Bosons with three-body repulsion on the Cairo pentagonal lattice at filling 1/2

Each site of the infinite Cairo pentagonal lattice holds any number of bosons, n = b†b. An A site (1/3 of all) has 4 AB bonds, and a B site has 2 AB bonds and 1 BB bond.
H = −Σ_AB K_ij − ¼ Σ_BB K_ij + Σ u_i, with K_ij = b_i†b_j + h.c. and u = −5n(n − 1) + 10n(n − 1)(n − 2).
Bound e, the lowest energy per site at mean density ⟨n⟩ = 1/2.

Bounds and percentage ranges are rounded outwards (lower ends down, upper ends up). Gaps and other percentages come from the printed numbers.

Anderson's bound writes H as a sum of overlapping cluster Hamiltonians h, each at least its lowest level. A chemical potential handles the density: replacing u by v = u + 6.4n shifts e by 3.2. Each h conserves N = Σ n, so small N can be diagonalized (levels at or near the minimum are rounded down, to certified floors). For the tail of large N, h is bounded by a sum of one-site floors, since ±K_ij ≤ n_i + n_j.
An AB bond, from A to B, has h = −K₁₂ + ¼v₁ + (4/9)v₂. On |0, 2⟩, |1, 1⟩, |2, 0⟩ it is [56/45, −√2, 0; −√2, 40/9, −√2; 0, −√2, 0.7]. For N = 0…4 the lowest levels are 0, 1.044, −0.0032, 0.969, 1.24. For whole n the floor is 2.5n³ − 8.75n² + 6.85n ≥ 20n − 50.7 on A and (40/9)n³ − (140/9)n² + (583/45)n ≥ 20n − 617/15 on B, so h ≥ 20N − 551/6, which is at least 8.1666 from N = 5 on.
A BB bond has h = −¼K₁₂ + (1/9)(v₁ + v₂). On |1, 1⟩, |2, 0⟩ (symmetrized) it is [64/45, −1/2; −1/2, 14/45]. For N = 0…4 the lowest levels are 0, 0.461, 0.119, 0.485, 0.49. For whole n the floor is (10/9)n³ − (35/9)n² + (583/180)n ≥ 5n − 617/60 on each end, so h ≥ 5N − 617/30, which is at least 4.4333 from N = 5 on.
So e ≥ −3.2 + 4/3 × (−0.0032) + 1/3 × 0 ≥ −3.205.

For the star of bonds around an A site, let h be 0.85u + 4.8n at the centre, plus the mean of 0.84u + 5.18n − 2.72K over its 4 AB neighbours. For N = 0…5 the lowest levels are 0, 0.829, −0.0282, 0.268, −0.026, 0.194, and none is below 0.105 from there to N = 10. For whole n the floor is 8.5n³ − 29.75n² + 23.33n ≥ 9n − 22.34 on the centre and 2.1n³ − 7.35n² + 5.865n ≥ 9n − 18.87 on each of 4 tips, so h ≥ 9N − 97.82, which is at least 1.18 from N = 11 on.
For the star of bonds around a B site, let h be 0.55u + 3.04n at the centre, plus the mean of 0.075u + 0.49n − 0.64K over its 2 AB neighbours, plus 0.03u + 0.15n − 0.125K for its BB neighbour. For N = 0…9 the lowest levels are 0, 0.135, −0.013, 0.076, −0.0197, 0.035, −0.0199, 0.302, 0.417, 1.749. For whole n the floor is 5.5n³ − 19.25n² + 16.025n ≥ 1.5n − 3.95 on the centre, 0.375n³ − 1.3125n² + 0.8625n ≥ 1.5n − 3.6 on each of 2 tips and 0.3n³ − 1.05n² + 0.775n ≥ 1.5n − 3.525 on one tip, so h ≥ 1.5N − 14.675, which is at least 0.325 from N = 10 on.
The stars add up to H with u replaced by u + 5.78n, so e ≥ −2.89 + 1/3 × (−0.0282) + 2/3 × (−0.0199) ≥ −2.913.

Trial states bound e from above. The best Gutzwiller product of one-site states that was found without phase separation has probabilities P(0), P(1), … ≈ 0.559, 0.170, 0.270, 0.001, <0.001, … with |⟨b⟩| = 0.64 on A, and 0.752, 0.102, 0.145, 0.001, <0.001, … with |⟨b⟩| = 0.46 on B. From its unrounded amplitudes, on-site energy −1.846 and hopping −0.828 give e ≤ −2.674. Products of clusters of 2 sites, holding 1/4 of the AB bonds and 1/2 of the BB bonds, give −2.691. Those of 4 sites, holding 9/16 of the AB bonds, give −2.717. Gathering everything into a cluster product of density 1, with the rest empty, gives 1/2 × (−5.512), or e ≤ −2.756.

In the table, a cluster's bonds first have equal weights within a class, each with its share of its ends. Then each u, n and bond gets its own weight. The chemical potential is optimized for every entry. Sectors up to the listed N (lower for a row's smaller clusters) are certified one by one, on symmetric states, which hold the lowest level by Perron–Frobenius. A double star is a bond and every bond that touches it. Gaps from the reweighted bounds to −2.756 are relative to T = 0.812, the size of the hopping energy in the phase-separated state.
clusters | sites | N ≤ | states in the largest sector | e ≥ (equal) | e ≥ (reweighted) | gap | seconds
bonds | 2, 2 | 24 | 25 | −3.203 | −3.184 | 53% | 0.3
stars | 5, 4 | 13 | 194 | −2.931 | −2.902 | 18% | 0.7
pentagons | 5 | 13 | 1204 | −2.954 | −2.916 | 20% | 0.7
double stars | 7, 6 | 17 | 25038 | −2.934 | −2.852 | 12% | 31

Once averaged over the lattice's symmetries, a state has the same ⟨n⟩, ⟨u⟩ and ⟨K⟩ throughout each class, and reweighting exploits that. The optimum of the equally weighted double stars has these uncertified averages (leaving out a cluster whose bonds' best weights are nearly 0, where any missing share lies):
part | averages | its best share of the class's u or K
α: 1 B site of degree 3 | ⟨n⟩ = 0.08, ⟨u⟩ = −0.29 | 0.68
β: 1 A site of degree 4 | ⟨n⟩ = 0.28, ⟨u⟩ = −1.19 | 0.92
γ: 3 B sites of degree 1 | ⟨n⟩ = 0.11, ⟨u⟩ = −0.46 | 0.30
δ: 1 A site of degree 1 | ⟨n⟩ = 0.36, ⟨u⟩ = −1.74 | 0.07
ε: 1 B site of degree 1 | ⟨n⟩ = 0.003, ⟨u⟩ = −0.01 | 0.01
1 AB bond α–β | ⟨K⟩ = 0.13 | 0.34
3 AB bonds β–γ | ⟨K⟩ = 0.19 | 0.46
1 AB bond α–δ | ⟨K⟩ = 0.20 | 0.19
1 BB bond α–ε | ⟨K⟩ = 0.02 | 0.97
After reweighting, ⟨u⟩ = −1.20 to −1.19 on B sites, ⟨u⟩ = −3.85 on A sites, ⟨K⟩ = 0.56 on AB bonds and ⟨K⟩ = 0.26 on BB bonds. Leaving the weights of n, of u or of the bonds unoptimized gives −2.911, −2.910 or −2.892. With all weights free, also making equivalent sites agree on every P(n) up to n = 4 gives −2.850. Thus −2.850 ≤ e ≤ −2.756, and the Gutzwiller bound is too high by 10% to 22% of T.

With the hopping scaled by s, using reweighted stars:
s | e ≥ | Gutzwiller e ≤ | its largest |⟨b⟩|
1/4 | −2.521 | −2.499 | 0
1/2 | −2.591 | −2.499 | 0
3/4 | −2.719 | −2.518 | 0.43
5/4 | −3.130 | −2.911 | 0.71
3/2 | −3.392 | −3.189 | 0.75
2 | −3.983 | −3.806 | 0.78
As e is concave in s, the true hopping energy at s = 1 is at least (−3.983 + 2.756)/1 = −1.227 and at most (−2.756 + 2.591)/0.5 = −0.33.